An atom without the Pauli principle: 32 bosons around a charge 48

In atomic units and in the continuum, 32 bosons of unit mass around a fixed charge 48 have H = Σ (pᵢ²/2 − 48/rᵢ) + Σ 1/rᵢⱼ, with 496 pairs. Bound the lowest energy E.

Final and intermediate bounds are rounded outwards (lower ones down, upper ones up), with their coefficients rounded in the safe direction. Gaps and percentages come from the printed numbers.

1. No repulsion. All 32 can be in 1s, so E ≥ −32·48²/2 ≥ −36870.

2. Pair projections. Let Pᵢ project particle i on e^(−48r), outside which its energy is at least −288. Two particles in e^(−48r) have ⟨r₁₂⟩ = 35/768, so by Cauchy–Schwarz 1/rᵢⱼ ≥ (768/35)PᵢPⱼ. With n = Σ Pᵢ,
H ≥ −9216 − 864n + (384/35)n(n − 1).
Raising n lowers this while n < 315/8, so the worst n is 32: E ≥ −9216 − 27648 + 380928/35 = −909312/35 ≥ −25990.

3. Onsager's inequality with a fitted potential. The kernel (1 − e^(−μr))/r < 1/r is positive definite, and completing its square about a potential u(r)/r with u(0) = 0 gives Σ 1/rᵢⱼ ≥ Σ u(rᵢ)/rᵢ − ½∫(u′² + u″²/μ²)dr − 16μ. Choose a positive orbital φ with the cusp 48, and read off the Φ = u/r that makes it the ground state of p²/2 − 48/r + Φ. The rows are at and near φ's optimized power.
For φ = y^0.5·e^(−33r) with y = 1/(1 + 30r), the level is −544.5 and Φ = 945y + 337.5y². Then u′ = 607.5y² + 675y³, u″ = −30(1215y³ + 2025y⁴) and dr = −dy/(30y²), so
∫u′² = (607.5²/3 + 607.5·337.5 + 0.8·337.5²)/30 ≤ 13980, ∫u″² = 30·(0.8·607.5² + 4·607.5·337.5 + 36·337.5²/7) ≤ 51040000,
and μ = 150 gives E ≥ −32·544.5 − 13980/2 − 51040000/(2·150²) − 2400 ≥ −27950.
For φ = y·e^(−30r) with y = 1/(1 + 18r), the level is −450 and Φ = 864y + 324y². Then u′ = 540y² + 648y³, u″ = −18(1080y³ + 1944y⁴) and dr = −dy/(18y²), so
∫u′² = (540²/3 + 540·324 + 0.8·324²)/18 ≤ 19790, ∫u″² = 18·(0.8·540² + 4·540·324 + 36·324²/7) ≤ 26520000,
and μ = 120 gives E ≥ −32·450 − 19790/2 − 26520000/(2·120²) − 1920 ≥ −27140.
For φ = y²·e^(−24r) with y = 1/(1 + 12r), the level is −288 and Φ = 864y + 432y². Then u′ = 432y² + 864y³, u″ = −12(864y³ + 2592y⁴) and dr = −dy/(12y²), so
∫u′² = (432²/3 + 432·432 + 0.8·432²)/12 ≤ 33180, ∫u″² = 12·(0.8·432² + 4·432·432 + 36·432²/7) ≤ 22270000,
and μ = 100 gives E ≥ −32·288 − 33180/2 − 22270000/(2·100²) − 1600 ≥ −28520.

4. A trial state. All 32 in e^(−ζr), where ⟨1/r₁₂⟩ = 5ζ/8, have ⟨H⟩ = 16ζ² − 1536ζ + 310ζ. At ζ = 613/16, E ≤ −32·(613/16)²/2 = −375769/16 ≤ −23480.

Result: −25990 ≤ E ≤ −23480. Relative to the trial energy's rise above step 1, 13390, the gaps are 18.7% (pair projections) and 27.3% (Onsager, fitted orbital). The best product state has −23710 (uncertified), 2280 above the lower bound and 230 below the upper. For the power 1, the terms in μ come to about 2840, or 77.6% of that bound's gap of 3660.

Second case. 32 bosons of unit mass around a fixed charge 64 have H = Σ (pᵢ²/2 − 64/rᵢ) + Σ 1/rᵢⱼ, with 496 pairs.

1. No repulsion. All 32 can be in 1s, so E ≥ −32·64²/2 ≥ −65540.

2. Pair projections. Let Pᵢ project particle i on e^(−64r), outside which its energy is at least −512. Two particles in e^(−64r) have ⟨r₁₂⟩ = 35/1024, so by Cauchy–Schwarz 1/rᵢⱼ ≥ (1024/35)PᵢPⱼ. With n = Σ Pᵢ,
H ≥ −16384 − 1536n + (512/35)n(n − 1).
Raising n lowers this while n < 105/2, so the worst n is 32: E ≥ −16384 − 49152 + 507904/35 ≥ −51030.

3. Hulthén screening. With v = δ/(e^(δr) − 1), 32 bosons in the potential −64v have at least S = −16(64 − δ/2)² = −65536 + 1024δ − 4δ². A cloud with potential Q(1/r − v) turns p²/2 − 64/r into Q/64 of the screened operator plus 1 − Q/64 of the bare one, and each is filled separately. The kernel w = 1/r − v has a positive Fourier transform (Mathieu's inequality), and w(0) = δ/2. So the w-energy of 32 unit charges and a central −Q, self-energies included, isn't negative: Σ 1/rᵢⱼ ≥ QΣ w(rᵢ) − (32 + Q²)δ/4. The rows show the best Q from a scan of integers, and a few others.
Q = 16: E ≥ (1/4)S − (3/4)·65540 − (32/4 + 256/4)δ ≥ −65540 + 184δ − δ², at least −57080 for δ = 92.
Q = 22: E ≥ (11/32)S − (21/32)·65540 − (32/4 + 484/4)δ ≥ −65540 + 223δ − 1.375δ², at least −56500 for δ = 81.
Q = 32: E ≥ (1/2)S − (1/2)·65540 − (32/4 + 1024/4)δ ≥ −65540 + 248δ − 2δ², at least −57860 for δ = 62.

4. Onsager's inequality with a fitted potential. The kernel (1 − e^(−μr))/r < 1/r is positive definite, and completing its square about a potential u(r)/r with u(0) = 0 gives Σ 1/rᵢⱼ ≥ Σ u(rᵢ)/rᵢ − ½∫(u′² + u″²/μ²)dr − 16μ.
For φ = y^0.3·e^(−50.5r) with y = 1/(1 + 45r), the level is −1275.125 and Φ = 1289.25y + 394.875y². Then u′ = 894.375y² + 789.75y³, u″ = −45(1788.75y³ + 2369.25y⁴) and dr = −dy/(45y²), so
∫u′² = (894.375²/3 + 894.375·394.875 + 0.8·394.875²)/45 ≤ 16550, ∫u″² = 45·(0.8·894.375² + 4·894.375·394.875 + 36·394.875²/7) ≤ 128500000,
and μ = 200 gives E ≥ −32·1275.125 − 16550/2 − 128500000/(2·200²) − 3200 ≥ −53890.
For φ = y^0.64·e^(−46.08r) with y = 1/(1 + 28r), the level is −1061.6832 and Φ = 1327.5136y + 411.4432y². Then u′ = 916.0704y² + 822.8864y³, u″ = −28(1832.1408y³ + 2468.6592y⁴) and dr = −dy/(28y²), so
∫u′² = (916.0704²/3 + 916.0704·411.4432 + 0.8·411.4432²)/28 ≤ 28290, ∫u″² = 28·(0.8·916.0704² + 4·916.0704·411.4432 + 36·411.4432²/7) ≤ 85390000,
and μ = 170 gives E ≥ −32·1061.6832 − 28290/2 − 85390000/(2·170²) − 2720 ≥ −52320.
For φ = y·e^(−44r) with y = 1/(1 + 20r), the level is −968 and Φ = 1280y + 400y². Then u′ = 880y² + 800y³, u″ = −20(1760y³ + 2400y⁴) and dr = −dy/(20y²), so
∫u′² = (880²/3 + 880·400 + 0.8·400²)/20 ≤ 36910, ∫u″² = 20·(0.8·880² + 4·880·400 + 36·400²/7) ≤ 57010000,
and μ = 150 gives E ≥ −32·968 − 36910/2 − 57010000/(2·150²) − 2400 ≥ −53100.

5. A trial state. All 32 in e^(−ζr), where ⟨1/r₁₂⟩ = 5ζ/8, have ⟨H⟩ = 16ζ² − 2048ζ + 310ζ. At ζ = 869/16, E ≤ −32·(869/16)²/2 = −755161/16 ≤ −47190.

Result: −51030 ≤ E ≤ −47190. Relative to the trial energy's rise above step 1, 18350, the gaps are 20.9% (pair projections), 50.7% (Onsager, Hulthén cloud) and 28.0% (Onsager, fitted orbital). The best product state has −47410 (uncertified). For the power 0.64, the terms in μ come to about 4200, or 81.9% of that bound's gap of 5130.

Third case. 32 bosons of unit mass around a fixed charge 96 have H = Σ (pᵢ²/2 − 96/rᵢ) + Σ 1/rᵢⱼ, with 496 pairs.

1. No repulsion. All 32 can be in 1s, so E ≥ −32·96²/2 ≥ −147460.

2. Pair projections. Let Pᵢ project particle i on e^(−96r), outside which its energy is at least −1152. Two particles in e^(−96r) have ⟨r₁₂⟩ = 35/1536, so by Cauchy–Schwarz 1/rᵢⱼ ≥ (1536/35)PᵢPⱼ. With n = Σ Pᵢ,
H ≥ −36864 − 3456n + (768/35)n(n − 1).
Raising n lowers this while n < 315/4, so the worst n is 32: E ≥ −36864 − 110592 + 761856/35 ≥ −125690.

3. Onsager's inequality with a fitted potential. The kernel (1 − e^(−μr))/r < 1/r is positive definite, and completing its square about a potential u(r)/r with u(0) = 0 gives Σ 1/rᵢⱼ ≥ Σ u(rᵢ)/rᵢ − ½∫(u′² + u″²/μ²)dr − 16μ.
For φ = y^0.2·e^(−82r) with y = 1/(1 + 70r), the level is −3362 and Φ = 2128y + 588y². Then u′ = 1540y² + 1176y³, u″ = −70(3080y³ + 3528y⁴) and dr = −dy/(70y²), so
∫u′² = (1540²/3 + 1540·588 + 0.8·588²)/70 ≤ 28190, ∫u″² = 70·(0.8·1540² + 4·1540·588 + 36·588²/7) ≤ 510900000,
and μ = 300 gives E ≥ −32·3362 − 28190/2 − 510900000/(2·300²) − 4800 ≥ −129320.
For φ = y^0.4·e^(−78.4r) with y = 1/(1 + 44r), the level is −3073.28 and Φ = 2154.24y + 542.08y². Then u′ = 1612.16y² + 1084.16y³, u″ = −44(3224.32y³ + 3252.48y⁴) and dr = −dy/(44y²), so
∫u′² = (1612.16²/3 + 1612.16·542.08 + 0.8·542.08²)/44 ≤ 44900, ∫u″² = 44·(0.8·1612.16² + 4·1612.16·542.08 + 36·542.08²/7) ≤ 311800000,
and μ = 300 gives E ≥ −32·3073.28 − 44900/2 − 311800000/(2·300²) − 4800 ≥ −127330.
For φ = y^0.8·e^(−76.8r) with y = 1/(1 + 24r), the level is −2949.12 and Φ = 1935.36y + 414.72y². Then u′ = 1520.64y² + 829.44y³, u″ = −24(3041.28y³ + 2488.32y⁴) and dr = −dy/(24y²), so
∫u′² = (1520.64²/3 + 1520.64·414.72 + 0.8·414.72²)/24 ≤ 64130, ∫u″² = 24·(0.8·1520.64² + 4·1520.64·414.72 + 36·414.72²/7) ≤ 126200000,
and μ = 200 gives E ≥ −32·2949.12 − 64130/2 − 126200000/(2·200²) − 3200 ≥ −131220.

4. A trial state. All 32 in e^(−ζr), where ⟨1/r₁₂⟩ = 5ζ/8, have ⟨H⟩ = 16ζ² − 3072ζ + 310ζ. At ζ = 1381/16, E ≤ −32·(1381/16)²/2 ≤ −119190.

Result: −125690 ≤ E ≤ −119190. Relative to the trial energy's rise above step 1, 28270, the gaps are 23.0% (pair projections) and 28.8% (Onsager, fitted orbital). The best product state has −119410 (uncertified). For the power 0.4, the terms in μ come to about 6530, or 80.2% of that bound's gap of 8140.